Ground-state bootstrap of a Fermi–Pasta–Ulam–Tsingou chain with fixed ends

On the whole of ℝ³, with ħ = 1, H = ½(p_x² + p_y² + p_z²) + V and
  V = −0.5[x² + (y − x)² + (z − y)² + z²] + 0.5[x⁴ + (y − x)⁴ + (z − y)⁴ + z⁴].
Bound the ground energy E₀ on both sides.

Bounds, including derived ones, are rounded outwards (lower ones down, upper ones up). Widths, growth factors and percentages come from the printed numbers, and keep two significant digits.

Expanded, V = x⁴ − 2x³y + 3x²y² − 2xy³ + y⁴ − 2y³z + 3y²z² − 2yz³ + z⁴ − x² + xy − y² + yz − z². The ground state is invariant under (x, y, z) → (−x, −y, −z) and (x, z) → (z, x). The partial derivatives of V are
  V_x = 4x³ − 6x²y + 6xy² − 2y³ − 2x + y
  V_y = −2x³ + 6x²y − 6xy² + 4y³ − 6y²z + 6yz² − 2z³ + x − 2y + z
  V_z = −2y³ + 6y²z − 6yz² + 4z³ + y − 2z
Stationarity, ⟨[H, O]⟩ = 0, gives
  O = xp_x: ⟨p_x²⟩ = 4⟨x⁴⟩ − 6⟨x³y⟩ + 6⟨x²y²⟩ − 2⟨xy³⟩ − 2⟨x²⟩ + ⟨xy⟩
  O = yp_y: ⟨p_y²⟩ = −2⟨x³y⟩ + 6⟨x²y²⟩ − 6⟨xy³⟩ + 4⟨y⁴⟩ − 6⟨y³z⟩ + 6⟨y²z²⟩ − 2⟨yz³⟩ + ⟨xy⟩ − 2⟨y²⟩ + ⟨yz⟩
  O = xp_y − yp_x: −2⟨x⁴⟩ + 2⟨x³y⟩ − 2⟨xy³⟩ − 6⟨xy²z⟩ + 6⟨xyz²⟩ − 2⟨xz³⟩ + 2⟨y⁴⟩ + ⟨x²⟩ + ⟨xz⟩ − ⟨y²⟩ = 0
  O = yp_z − zp_y: 2⟨x³z⟩ − 6⟨x²yz⟩ + 6⟨xy²z⟩ − 2⟨y⁴⟩ + 2⟨y³z⟩ − 2⟨yz³⟩ + 2⟨z⁴⟩ − ⟨xz⟩ + ⟨y²⟩ − ⟨z²⟩ = 0
So E₀ = ⟨ε⟩, with ε = 3x⁴ − 6x³y + 9x²y² − 6xy³ + 3y⁴ − 6y³z + 9y²z² − 6yz³ + 3z⁴ − 2x² + 2xy − 2y² + 2yz − 2z².

Every state has ⟨O†O⟩ ≥ 0, and the ground state also has ⟨O†[H, O]⟩ ≥ 0, as O cannot lower its energy. For O = ∂_x + W, with a polynomial W, these are ⟨P⟩ ≥ 0 and ⟨N⟩ ≥ 0, where
  P = xV_x + W² − W_x, N = ½V_xx − 2WV_x + 0.5|∇W|², and likewise in the other variables.

From below:
  O = ∂_x + 0.9x − 0.3y − 0.1z: P₁ = 4x⁴ − 6x³y + 6x²y² − 2xy³ − 1.19x² + 0.46xy − 0.18xz + 0.09y² + 0.06yz + 0.01z² − 0.9
  O = ∂_y − 0.3x + y − 0.3z: P₂ = −2x³y + 6x²y² − 6xy³ + 4y⁴ − 6y³z + 6y²z² − 2yz³ + 0.09x² + 0.4xy + 0.18xz − y² + 0.4yz + 0.09z² − 1
  O = ∂_z − 0.1x − 0.3y + 0.9z: P₃ = −2y³z + 6y²z² − 6yz³ + 4z⁴ + 0.01x² + 0.06xy − 0.18xz + 0.09y² + 0.46yz − 1.19z² − 0.9
  ε − 0.5P₁ − 0.5P₂ − 0.5P₃ = x⁴ − 2x³y + 3x²y² − 2xy³ + y⁴ − 2y³z + 3y²z² − 2yz³ + z⁴ − 1.455x² + 1.54xy + 0.09xz − 1.59y² + 1.54yz − 1.455z² + 1.4
This equals 0.2 + vᵀGv, where the positive pivots of G's Gaussian elimination show that it is a sum of squares:
  v = (z², yz, y², xz, xy, x², 1), G = [1, −1, 0.5, 0, 0, −0.04, −0.7275; −1, 2, −1, 0, 0.03, 0, 0.77; 0.5, −1, 1, −0.03, −1, 0.5, −0.795; 0, 0, −0.03, 0.08, 0, 0, 0.045; 0, 0.03, −1, 0, 2, −1, 0.77; −0.04, 0, 0.5, 0, −1, 1, −0.7275; −0.7275, 0.77, −0.795, 0.045, 0.77, −0.7275, 1.2], pivots ≈ 1.0, 1.0, 0.50, 0.078, 0.014, 0.48, 0.050
Hence E₀ ≥ 0.2.

From above:
  O = ∂_x + 3.3x − 0.1y − 0.1z: N₄ = −26.4x⁴ + 40.4x³y + 0.8x³z − 40.8x²y² − 1.2x²yz + 14.4xy³ + 1.2xy²z − 0.4y⁴ − 0.4y³z + 19.2x² − 13xy − 0.4xz + 3.2y² + 0.2yz + 4.455
  O = ∂_y − 0.1x + 3.3y − 0.1z: N₅ = −0.4x⁴ + 14.4x³y − 0.4x³z − 40.8x²y² + 1.2x²yz + 40.4xy³ − 2.4xy²z + 1.2xyz² − 0.4xz³ − 26.4y⁴ + 40.4y³z − 40.8y²z² + 14.4yz³ − 0.4z⁴ + 3.2x² − 13xy + 0.4xz + 19.2y² − 13yz + 3.2z² + 4.455
  O = ∂_z − 0.1x − 0.1y + 3.3z: N₆ = −0.4xy³ + 1.2xy²z − 1.2xyz² + 0.8xz³ − 0.4y⁴ + 14.4y³z − 40.8y²z² + 40.4yz³ − 26.4z⁴ + 0.2xy − 0.4xz + 3.2y² − 13yz + 19.2z² + 4.455
  −ε − 0.13N₄ − 0.13N₅ − 0.13N₆ = 0.484x⁴ − 1.124x³y − 0.052x³z + 1.608x²y² − 1.072xy³ − 0.052xz³ + 0.536y⁴ − 1.072y³z + 1.608y²z² − 1.124yz³ + 0.484z⁴ − 0.912x² + 1.354xy + 0.052xz − 1.328y² + 1.354yz − 0.912z² − 1.73745
This equals −2.84 + vᵀGv:
  v = (z², yz, y², xz, xy, x², 1), G = [0.484, −0.562, 0.276, −0.026, −0.017, −0.049, −0.456; −0.562, 1.056, −0.536, 0.017, 0.034, −0.017, 0.677; 0.276, −0.536, 0.536, −0.034, −0.536, 0.276, −0.664; −0.026, 0.017, −0.034, 0.098, 0.017, −0.026, 0.026; −0.017, 0.034, −0.536, 0.017, 1.056, −0.562, 0.677; −0.049, −0.017, 0.276, −0.026, −0.562, 0.484, −0.456; −0.456, 0.677, −0.664, 0.026, 0.677, −0.456, 1.10255], pivots ≈ 0.48, 0.40, 0.26, 0.094, 0.021, 0.11, 0.041
Hence E₀ ≤ 2.84.

Give weight 1 to x, y and z and weight 2 to each momentum. Both conditions, for all O up to a total weight, and stationarity, for products of two such O, form a semidefinite program in the moments. Its least and greatest ⟨H⟩ bound E₀, and its duals are checked exactly. The width between the bounds is relative to the zero-point energy, E₀ − min V ≈ 1.87.

constraints | free moments | lower | upper | width | seconds
⟨V⟩ with position moments only | 13 | −0.5001 | none | — | 0.04
weight 2, without ⟨O†[H, O]⟩ ≥ 0 | 12 | 0.32 | none | — | 0.05
weight 2 (13 operators) | 12 | 0.32 | 2.46 | 1.1 | 0.08
weight 3 (32 operators) | 32 | 1.359 | 1.54 | 0.097 | 0.2
weight 4 (71 operators) | 65 | 1.37422 | 1.3783 | 0.0022 | 1
weight 5 (140 operators) | 129 | 1.3744024 | 1.374425 | 1.2×10⁻⁵ | 11
weight 6 (259 operators) | 225 | 1.37440444 | 1.37440462 | 9.6×10⁻⁸ | 90

Trial states give E₀ ≤ 1.62 (Hartree product) and E₀ ≤ 1.37440448 (24 oscillator states a variable). The bootstrap's upper bound passes the first at weight 3.

With constraints left out at weight 4, each bound's distance from the opposite end of the best interval, [1.37440444, 1.37440448], grows by the factor in brackets:

restriction | lower | upper
momenta appear in no product | 1.347 (×150) | 2.33 (×250)
no O above weight 2 mixes three variables | 1.37412 (×1.5) | 1.3798 (×1.4)
⟨O†[H, O]⟩ ≥ 0 only to weight 3, stationarity kept | 1.359 (×84) | 1.54 (×43)
⟨O†O⟩ only to weight 3 | 1.361 (×73) | 1.455 (×21)
no O of weight 4 acts on y | 1.3690 (×29) | 1.458 (×21)

The same constraints bound other means. The further columns are uncertified.

mean of | certified at weight 4 | a loose optimum at weight 2, without ⟨O†[H, O]⟩ ≥ 0 | Hartree product state
x² | [0.3840, 0.3871] | 0.6765 | 0.31
y² | [0.3974, 0.4027] | 0.68 | 0.24
xy | [0.1428, 0.1462] | 0.28 | 0 within 10⁻⁴
xz | [0.0701, 0.0734] | 0.16 | 0 within 10⁻⁴
x⁴ | [0.3927, 0.3953] | 0.4597 | 0.25
p_x² | [0.7891, 0.7917] | 0.45 | 0.84

The loose optimum has ⟨x⁴⟩/⟨x²⟩² = 1.00, while the true ratio is in [2.620, 2.681]. O = 0.86x + y + 0.86z − 0.04x³ − 0.05x²y − 0.02x²z − 0.02xz² − 0.05yz² − 0.04z³ has zero mean, ⟨O[H, O]⟩ ≤ 1.0943 and ⟨O²⟩ ≥ 1.3899, so E₁ − E₀ ≤ 0.788 (diagonalization gives 0.779). A Gaussian with variances 0.29, 0.24 and 0.29 gives E₀ ≤ 1.658, above the best upper bound by 15% of the zero-point energy.